Weighted clusters for the spin-1/2 ring-exchange model on the J₁–J₂–J₃ square lattice, J = (1, 1, 0.2), K = 1

Spins 1/2 sit on the infinite J₁–J₂–J₃ square lattice. Its 2D cell has one site (A), and A(1,0) is A shifted by (1,0) cells. Each cell's six bonds form three symmetry classes:
class 1, J₁ = 1: A–A(1,0), A–A(0,1) (first neighbours, making a connected net)
class 2, J₂ = 1: A–A(1,1), A–A(1,−1) (second neighbours, making separate nets)
class 3, J₃ = 0.2: A–A(2,0), A–A(0,2) (third neighbours, making separate nets)
H = Σ J Sᵢ·Sⱼ + K Σ R counts each bond once, with K = 1 and ħ = 1. Each cell has a term R on the ring A–A(0,1)–A(1,1)–A(1,0). It is the cyclic permutation of the four spins plus its inverse. Bound the ground-state energy per site, e.

Bounds are rounded outwards (lower ones down, upper ones up). Unless stated otherwise, gaps and percentages come from the printed numbers.

Let c₁, c₂, c₃ be the means of ⟨S·S⟩ over each class and r that of ⟨R⟩ over the rings. Then e = 2c₁ + 2c₂ + 0.4 c₃ + r. One bond has S·S = −3/4, 1/4 at total spin 0, 1, with levels −0.75, 0.25 in classes 1 and 2; −0.15, 0.05 in class 3. R lies between −2 and 2. Term by term, e ≥ −4 × 0.75 − 2 × 0.15 − 2 = −5.3000.

Any state bounds e from above. These repeat a unit along the given cell vectors, perhaps with commuting or disjoint gates on top, so that interval arithmetic can evaluate them on the infinite lattice.
optimized unit | repeated by | e ≤
four unentangled spins | (2,0) (0,2) | −0.9 + 10⁻⁶
one 16-site cluster | (4,0) (0,4) | −1.2901
one 16-site cluster joined by three 4-site gates | (4,0) (0,4) | −1.4184

For Anderson's cluster bound, spread one cell's total couplings, 2 for c₁, 2 for c₂, 0.4 for c₃ and 1 for r, over the matching terms in a cluster, to make an operator W. Averaged over its symmetry copies, ⟨W⟩ = e in the ground state, so e ≥ λ for its lowest eigenvalue λ. The weights can be tuned, and other terms added with weights that cancel over equivalent places, since neither changes that average. These are five of 38 clusters tried with tuned weights, each the best trade-off of bound and simplicity in its size range, except IV, picked as a weaker contrast:
I, a tetrahedron with four of its 20 neighbours: A, A(1,0), A(0,−1), A(1,−1), A(−1,−1), A(0,−2), A(−1,0), A(1,−2)
II, A with eight of its twelve neighbours: A, A(1,0), A(−1,0), A(0,1), A(0,−1), A(1,1), A(1,−1), A(−1,1), A(−1,−1)
III, a square with eight of its 24 neighbours: A, A(1,0), A(1,2), A(0,2), A(0,1), A(1,1), A(−1,1), A(2,1), A(−1,0), A(2,0), A(−1,2), A(2,2)
IV, A with its twelve neighbours: A, A(1,0), A(−1,0), A(0,1), A(0,−1), A(1,1), A(1,−1), A(−1,1), A(−1,−1), A(2,0), A(−2,0), A(0,2), A(0,−2)
V, a tetrahedron with twelve of its 20 neighbours: A, A(1,0), A(0,−1), A(1,−1), A(−1,1), A(2,1), A(−1,−2), A(2,−2), A(−1,0), A(0,1), A(2,0), A(1,1), A(−1,−1), A(0,−2), A(2,−1), A(1,−2)

The table has certified lower bounds on e, with the number of free weights in brackets. The gap is from a row's best bound to the best trial state's energy, relative to 1.6684, that state's depth below the infinite-temperature energy 0.25.
cluster | sites | bonds by class | equal weights | tuned weights | added pair terms | added four-site terms | gap | seconds
I | 8 | 10+7+4 | −2.3085 | −2.0125 (10) | −2.0092 (12) | −1.8446 (74) | 26% | 0.4
II | 9 | 12+8+6 | −2.0452 | −1.8630 (3) | none free | −1.8105 (11) | 24% | 0.2
III | 12 | 17+12+10 | −2.0233 | −1.7860 (11) | −1.7759 (15) | −1.7085 (184) | 17% | 14
IV | 13 | 16+16+10 | −1.9932 | −1.8628 (6) | −1.8626 (8) | −1.7142 (85) | 18% | 15
V | 16 | 24+18+16 | −1.9125 | −1.7262 (9) | −1.7140 (14) | not run | 18% | 25
On III, tuned weights close 39% of the gap from −2.0233, added pair terms 1.7% and added four-site terms 11%. The 12 sites of III beat the 13 of IV by 0.0057.

Number the sites of III from 1 to 12. Each row's terms share its weight evenly.
for | terms | equal weight | mean in a ground state of that W | tuned weight
c₁ | 1–2, 3–4 | 4/17 | −0.083 | −0.05
c₁ | 1–5, 2–6, 3–6, 4–5 | 8/17 | −0.080 | 0.8
c₁ | 1–9, 2–10, 3–12, 4–11 | 8/17 | −0.272 | 0.09
c₁ | 5–6 | 2/17 | −0.072 | 0.35
c₁ | 5–7, 6–8 | 4/17 | 0.011 | 0.64
c₁ | 7–9, 7–11, 8–10, 8–12 | 8/17 | −0.115 | 0.17
c₂ | 1–6, 2–5, 3–5, 4–6 | 2/3 | −0.119 | 0.84
c₂ | 1–7, 2–8, 3–8, 4–7 | 2/3 | −0.230 | 0.06
c₂ | 5–9, 5–11, 6–10, 6–12 | 2/3 | −0.239 | 1.1
c₃ | 1–4, 2–3 | 0.08 | 0.044 | −0.05
c₃ | 1–10, 2–9, 3–11, 4–12 | 0.16 | 0.067 | 0.27
c₃ | 5–8, 6–7 | 0.08 | 0.059 | −0.03
c₃ | 9–11, 10–12 | 0.08 | 0.048 | 0.21
r | 1–5–6–2, 5–4–3–6 | 1/3 | −0.767 | 0.56
r | 2–6–8–10, 6–3–12–8, 7–11–4–5, 9–7–5–1 | 2/3 | −1.729 | 0.44
Equal weights let r be −1.729 on 2–6–8–10 but −0.767 on the equivalent 1–5–6–2. Tuning gives these two terms the weights 0.11 and 0.28, and both means become −1.274 in a mixture of the tuned W's lowest states. For total Sᶻ = 0, 1, 2, 3, 4, W's lowest levels are −1.7862, −1.7857, −1.7857, −1.7151, −1.4231, and no other sector goes below the least of them. With these rounded weights, interval Cholesky factorization proves W ≥ −1.7863, so e ≥ −1.7863. The table's −1.7860 comes from a separate certificate, with the weights tuned to seven decimals.

That optimum still tells apart operators that the lattice makes equivalent. Added terms equalize the sets (a) and (b) in turn.
set | added terms | mean just before its turn | weight
(a) | S·S on 1–3, 2–4 | 0.004 | −0.14
(a) | S·S on 1–8, 2–7, 3–7, 4–8 | −0.034 | −0.17
(a) | S·S on 1–11, 2–12, 3–10, 4–9 | −0.039 | −0.05
(a) | S·S on 5–10, 5–12, 6–9, 6–11 | 0.017 | 0.36
(b) | S·S on 7–8 | −0.065 | −0.08
(b) | S·S on 9–10, 11–12 | 0.066 | 0.08
The 15 earlier weights are now 0.06, 0.9, 0.04, 0.55, 0.42, 0.03, 1.04, −0.08, 1.04, −0.06, 0.3, −0.04, 0.2, 0.5, 0.5. With this rounding, W ≥ −1.7767, so e ≥ −1.7767, a gain of 0.0096. With unrounded weights, the two steps bring 47% and 53% of the gain. The table's −1.7759 comes from a separate certificate, with the weights tuned to seven decimals.

The best lower bound is the table's entry for III with added four-site terms, whose certificate isn't printed. So −1.7085 ≤ e ≤ −1.4184, which is 0.5184 to 0.8085 below the unentangled state's −0.9. Diagonalizing 18 sites with periods (4,−2) (1,4) gives an uncertified −1.4741.
uncertified mean | optimum of cluster III | best trial state | difference × coefficient in e
c₁ | −0.0873 | −0.0618 | 0.0510
c₂ | −0.2044 | −0.2181 | −0.0274
c₃ | 0.1101 | 0.1651 | 0.0220
r | −1.1691 | −0.9247 | 0.2444
The last column adds up to 0.2900, which differs from cluster III's gap of 0.2901 owing to rounding.

Retuning cluster III, without added terms, at other values of K gives these bounds, beside its uncertified means:
K | e ≥ | c₁ | c₂ | c₃ | r
0.25 | −0.9075 | −0.04 | −0.32 | 0.20 | −1.04
0.5 | −1.1806 | −0.07 | −0.27 | 0.16 | −1.14
0.75 | −1.4738 | −0.09 | −0.22 | 0.11 | −1.21
1.25 | −2.1077 | −0.12 | −0.13 | 0.03 | −1.30
1.5 | −2.4336 | −0.12 | −0.12 | 0.02 | −1.31
2 | −3.0920 | −0.13 | −0.09 | −0.002 | −1.32
Used as a trial state at another K, the original ground state has energy e + (r)(K − 1), which can't be below that row's bound. Since e ≤ −1.4184, K = 2 gives r ≥ (−3.0920 + 1.4184)/1 ≥ −1.674 and K = 0.25 gives r ≤ (−0.9075 + 1.4184)/(−0.75) ≤ −0.681.